Deep tunnelling of CD₃ in 1-methylazetidine

The CD₃ group of 1-methylazetidine (SMILES CN1CCC1), in one puckered conformation, turns about its C–N bond. In cm⁻¹, on 2π-periodic functions,

H = −2.97 d²/dφ² + V, V = 1305(1 − cos 3φ)/2 − 7(1 − cos 6φ)/2.

V was fitted to MP2/def2-TZVP energies along a relaxed scan, and F = 2.97 comes from the reduced moment of inertia; the rounded numbers define H.

The ground state, of energy E₀, has period 2π/3. The lowest level whose state gains a phase exp(2πi/3) over that angle lies higher by δ. Bound δ without subtracting two energies. All claims are about this model, not about experiment.

Bounds on E₀, δ and the integrals M and R are rounded outwards (lower ones down, upper ones up), but the tabulated q± and ψ± to the nearest. Ratios, percentages and bounds on δ come from the printed numbers.

Put θ = 3φ, let ψ be the ground state, and write M = ∫ψ² dθ and R = ∫ψ⁻² dθ over one period. Write the other state as fψ, with f(θ + 2π) = exp(2πi/3)f(θ). Then δ = min 26.73∫ψ²|f′|²/∫ψ²|f|². Over any period f changes by √3|f|, so by Cauchy–Schwarz 3|f|² ≤ R∫ψ²|f′|², and δ ≥ 80.19/(MR). Since 4·7 < 1305, V rises all the way from θ = 0 to π, and ψ falls. Now try f = 1 + (exp(2πi/3) − 1)t, with t(θ) = R⁻¹∫₀^θ ψ⁻². It has |f|² = 1 − 3t(1 − t), and ψ²t ≤ θ/R up to π, so ∫ψ²|f|² ≥ M − 3π²/R and δ ≤ 80.19/(MR − 3π²).

A rough E₀ is enough. With c = cos θ, exp(3.33c) has local energy 349.0937 − 563.4891c + 303.4063c² ≥ 87.4, which is Barta's lower bound. The state cos^12(θ/2) has ⟨c⟩ = 12/13 and energy 26.73·12²/92 + 1305/26 − 7·25/(13·14) ≈ 41.84 + 50.19 − 0.96. So 87.4 ≤ E₀ ≤ 91.1.

Start at the barrier top with ψ = 1, ψ′ = 0, and follow ψ″ = qψ, q = (V − E₀)/26.73, into the well. By Sturm's comparison a larger q makes ψ larger. On 8 steps of 22.5°, use q₊ = (max V − 87.4)/26.73 or q₋ = (min V − 91.1)/26.73, with values of ψ± at each step's end:

θ | V | q₋ | q₊ | ψ₋ | ψ₊
180° to 157.5° | 1305.0 to 1254.3 | 43.52 | 45.55 | 6.71 | 7.12
157.5° to 135° | 1254.3 to 1110.4 | 38.13 | 43.66 | 77.9 | 95.8
135° to 112.5° | 1110.4 to 896.2 | 30.12 | 38.27 | 714 | 1120
112.5° to 90° | 896.2 to 645.5 | 20.74 | 30.26 | 4700 | 10400
90° to 67.5° | 645.5 to 396.8 | 11.44 | 20.88 | 20700 | 68500
67.5° to 45° | 396.8 to 187.6 | 3.611 | 11.58 | 57400 | 303000
45° to 22.5° | 187.6 to 48.6 | −1.588 | 3.749 | 97300 | 850000
22.5° to 0° | 48.6 to 0.0 | −3.408 | −1.450 | held | 1460000

The first entries are cosh(6.597π/8) and cosh(6.749π/8). ψ₋ is held constant from the step on which it would turn down, since the true ψ keeps rising. Integrating exactly, M ≤ 2∫ψ₊² ≤ 1.40×10¹² and R ≤ 2∫ψ₋⁻² ≤ 0.3033, which already proves δ ≥ 1.88×10⁻¹⁰ cm⁻¹. The table refines the steps, and its starred rows use 90.779 ≤ E₀ ≤ 90.782, from 13 plane waves and a Schur complement.

steps | M | R | δ | upper/lower | time
8 | [1.37×10¹⁰, 1.40×10¹²] | [0.2963, 0.3033] | [1.88×10⁻¹⁰, 1.98×10⁻⁸] | 110 | 2 ms
20 | [5.97×10¹⁰, 3.96×10¹¹] | [0.2965, 0.2983] | [6.78×10⁻¹⁰, 4.54×10⁻⁹] | 6.7 | 2 ms
100 | [1.24×10¹¹, 1.96×10¹¹] | [0.29669, 0.29735] | [1.37×10⁻⁹, 2.18×10⁻⁹] | 1.59 | 7 ms
500 | [1.43×10¹¹, 1.70×10¹¹] | [0.29676, 0.29726] | [1.58×10⁻⁹, 1.89×10⁻⁹] | 1.20 | 30 ms
2500 | [1.47×10¹¹, 1.65×10¹¹] | [0.29677, 0.29724] | [1.63×10⁻⁹, 1.84×10⁻⁹] | 1.13 | 200 ms
2500* | [1.491×10¹¹, 1.514×10¹¹] | [0.2971921, 0.2972002] | [1.782×10⁻⁹, 1.810×10⁻⁹] | 1.016 | 200 ms
20000* | [1.5012×10¹¹, 1.5041×10¹¹] | [0.2971954, 0.2971968] | [1.7939×10⁻⁹, 1.7974×10⁻⁹] | 1.0020 | 1.3 s

At 2500 steps the rough E₀ accounts for 87% of ln(upper/lower). In the end E₀ is known to 0.003 cm⁻¹ and δ to 3.5×10⁻¹², or 0.20% of itself; subtraction would need both levels to 14 digits (uncertified, it gives 1.7956×10⁻⁹). Half a tunnelling period of the CD₃ group in 1-methylazetidine is about 0.0093 s. Mathieu's deep-well formula 160.38·√(2/π)·s^(3/4)·exp(−4√s), with s = 1305/26.73 ≈ 48.8215 and the term −7(1 − cos 6φ)/2 ignored, gives 1.72×10⁻⁹, or 0.959 times the lower bound.

Gaps and ratios use the printed bounds unless stated. Intermediate decimals and uncertified values are each rounded from full precision. The final bounds are the row with 20000 steps, and the worked staircase is the first row.